Casimir bounds for Cr₅Cu₂ as a pair of butterflies sharing a wing tip

Sites 1, 2, 4, 5, 6 are Cr³⁺ (s = 3/2); sites 3, 7 are Cu²⁺ (s = 1/2). H = Σ J Sᵢ·Sⱼ over 10 bonds (model values, cm⁻¹):
J = 20 on 1–4, 2–4, 4–5, 4–6
J = 10 on 1–2, 1–3, 2–3, 5–6, 5–7, 6–7
Bound E₀, the lowest of its 4096 energies, by splitting H into solvable pieces.

Bounds are rounded outwards (lower ones down, upper ones up). Gaps, the slack and its shares come from the printed numbers.

If H is a sum of pieces, E₀ is at least the sum of their lowest eigenvalues. S(A) sums the spins on the sites A, so S(A)² = Σ s(s+1) + 2Σ Sᵢ·Sⱼ. Two such spins of sizes a and b, coupled to c (written a ⊗ b → c), have S(A)·S(B) = [c(c+1) − a(a+1) − b(b+1)]/2. Images are under the 8 symmetries generated by (5 6), (1 2) and (1 5)(2 6)(3 7).

Minimizing each bond, E₀ ≥ −2×10×(3/2)×(3/2 + 1) − 4×10×(1/2)×(3/2 + 1) − 4×20×(3/2)×(3/2 + 1) = −425. That would need S₄·S(1,2,5,6) = −4×3.75 = −15, below its minimum −10.5.

A star is a site with some of its neighbours. A linear program shares the couplings among stars:
  15 S₄·S(1,2,5,6) ≥ −15×(3/2)×(6 + 1) = −157.5
  5 S₁·S(2,3,4) ≥ −5×(3/2)×(7/2 + 1) = −33.75; likewise S₂·S(1,3,4), S₅·S(4,6,7) and S₆·S(4,5,7)
  5 S₃·S(1,2) ≥ −5×(1/2)×(3 + 1) = −10; likewise S₇·S(5,6)
Pairs in several pieces get their full J: 2×5 = 10 on 1–2, 1–3; 15 + 5 = 20 on 1–4 (and pairs equivalent by symmetry). So E₀ ≥ −157.5 − 4×33.75 − 2×10 = −312.5. No weights do better: ⟨Sᵢ·Sⱼ⟩ = −3.125 on 1–2, 5–6; −1 on 1–3, 2–3, 5–7, 6–7; −2.625 on 1–4, 2–4, 4–5, 4–6 obeys all such inequalities at this energy. But it makes S(1,2,4)² = 11.25 + 2×(−3.125 − 2×2.625) = −5.5, below its minimum 0.75.

Adding triangles:
  10 S₄·S(1,2,5,6) ≥ −10×(3/2)×(6 + 1) = −105
  5 S(1,2,4)² ≥ 5×(1/2)×(3/2) = 3.75; likewise S(4,5,6)²
  10 S₃·S(1,2) ≥ −10×(1/2)×(3 + 1) = −20; likewise S₇·S(5,6)
Pairs in several pieces get their full J: 2×10 = 20 on 1–4 (and pairs equivalent by symmetry). Subtract the squares' s(s+1) terms, 30×3.75 = 112.5. So E₀ ≥ −105 + 2×3.75 − 2×20 − 112.5 = −250. Bicliques such as S(1,2)·S(3,4) gain nothing.

S(A)², S(B)² and S(A)·S(B) commute, so mixed pieces are solvable too, bonded or not:
  20 S₄·S(1,2,5,6) + 2.4 S(1,2,5,6)² is least at 3/2 ⊗ 6 → 9/2: 20×(−10.5) + 2.4×42 = −109.2
  −4.8 S(1,2)·S(5,6) + 1.8 S(1,2)² + 1.8 S(5,6)² is least at 3 ⊗ 3 → 6: −4.8×9 + 1.8×12 + 1.8×12 = 0
  10 S₃·S(1,2) + 0.8 S(1,2)² is least at 1/2 ⊗ 3 → 5/2: 10×(−2) + 0.8×12 = −10.4 [2 images]
Pairs in several pieces get their full J: 4.8 + 3.6 + 1.6 = 10 on 1–2; 4.8 − 4.8 = 0 on 1–5 (and pairs equivalent by symmetry). Subtract the squares' s(s+1) terms, 20×3.75 = 75. So E₀ ≥ −109.2 − 2×10.4 − 75 = −205.

Any state's mean energy bounds E₀ from above. A collinear state with 3, 4, 7 down frustrates 1–2, 5–6 and gives −4×45 − 4×7.5 + 2×22.5 = −165. In a coupled state Sᵢ acts as gᵢS(A) (projection theorem), with g = 1 at first. Joining A to B adds the energy K times the product S(A)·S(B), where K = Σ J gᵢgⱼ over the bonds between them:
  Align S(1,2) to 3: g = 1/2, inner bonds 10×2.25 = 22.5.
  Align S(5,6) to 3: g = 1/2, inner bonds 10×2.25 = 22.5.
  S(1,2) with S₃, 3 ⊗ 1/2 → 5/2: product (8.75 − 12 − 0.75)/2 = −2, K = 2×10×(1/2) = 10, energy −20; g scales by (12 − 2)/8.75 = 8/7 and −1/7.
  S(5,6) with S₇, 3 ⊗ 1/2 → 5/2: product (8.75 − 12 − 0.75)/2 = −2, K = 2×10×(1/2) = 10, energy −20; g scales by (12 − 2)/8.75 = 8/7 and −1/7.
  S(1,2,3) with S(5,6,7), 5/2 ⊗ 5/2 → 5: product (30 − 8.75 − 8.75)/2 = 6.25, K = 0, energy 0; g scales by 1/2 and 1/2.
  S(1,2,3,5,6,7) with S₄, 5 ⊗ 3/2 → 7/2: product (15.75 − 30 − 3.75)/2 = −9, K = 4×20×(2/7) = 160/7, energy −1440/7.
So E₀ ≤ 2×22.5 − 2×20 − 1440/7 = −1405/7, with S = 7/2.

method | certified E₀ | relative gap to −202.70
10 bonds | ≥ −425.00 | 110%
+ 29 stars | ≥ −312.50 | 54%
+ 4 triangles | ≥ −250.00 | 23%
+ 2 bicliques | ≥ −250.00 | 23%
4 pieces as above | ≥ −205.00 | 1.1%
SDP, ⟨O†O⟩ ≥ 0 for O linear in the spins (7 moments, <0.1 s) | ≥ −292.09 | 44%
SDP, O quadratic (49 moments, <0.1 s) | ≥ −203.04 | 0.17%
collinear | ≤ −165.00 | 19%
coupled | ≤ −200.71 | 0.98%
diagonalization (blocks ≤ 136, <0.1 s) | −202.71 to −202.70 | 0

Uncertified ⟨Sᵢ·Sⱼ⟩, averaged over images, in the ground state (coupled state in brackets): 2.25 (2.25) on 1–2, −0.97 (−1.00) on 1–3, −2.61 (−2.57) on 1–4. The last split's slack, −202.7 + 205 = 2.3, divides among its pieces by how far their means in that state (from unrounded correlations) exceed their minima:
piece | mean | minimum | share with images
−4.8 S(1,2)·S(5,6) + 1.8 S(1,2)² + 1.8 S(5,6)² | 1.18 | 0 | 51%
10 S₃·S(1,2) + 0.8 S(1,2)² | −9.873 | −10.4 | 46%
20 S₄·S(1,2,5,6) + 2.4 S(1,2,5,6)² | −109.145 | −109.2 | 2%
Rounding makes the shares total 99%.

Diagonalization finds S = 7/2 for the ground state. It puts other total spins, led by 5/2, above −197.46, so at least 5.24 cm⁻¹ higher.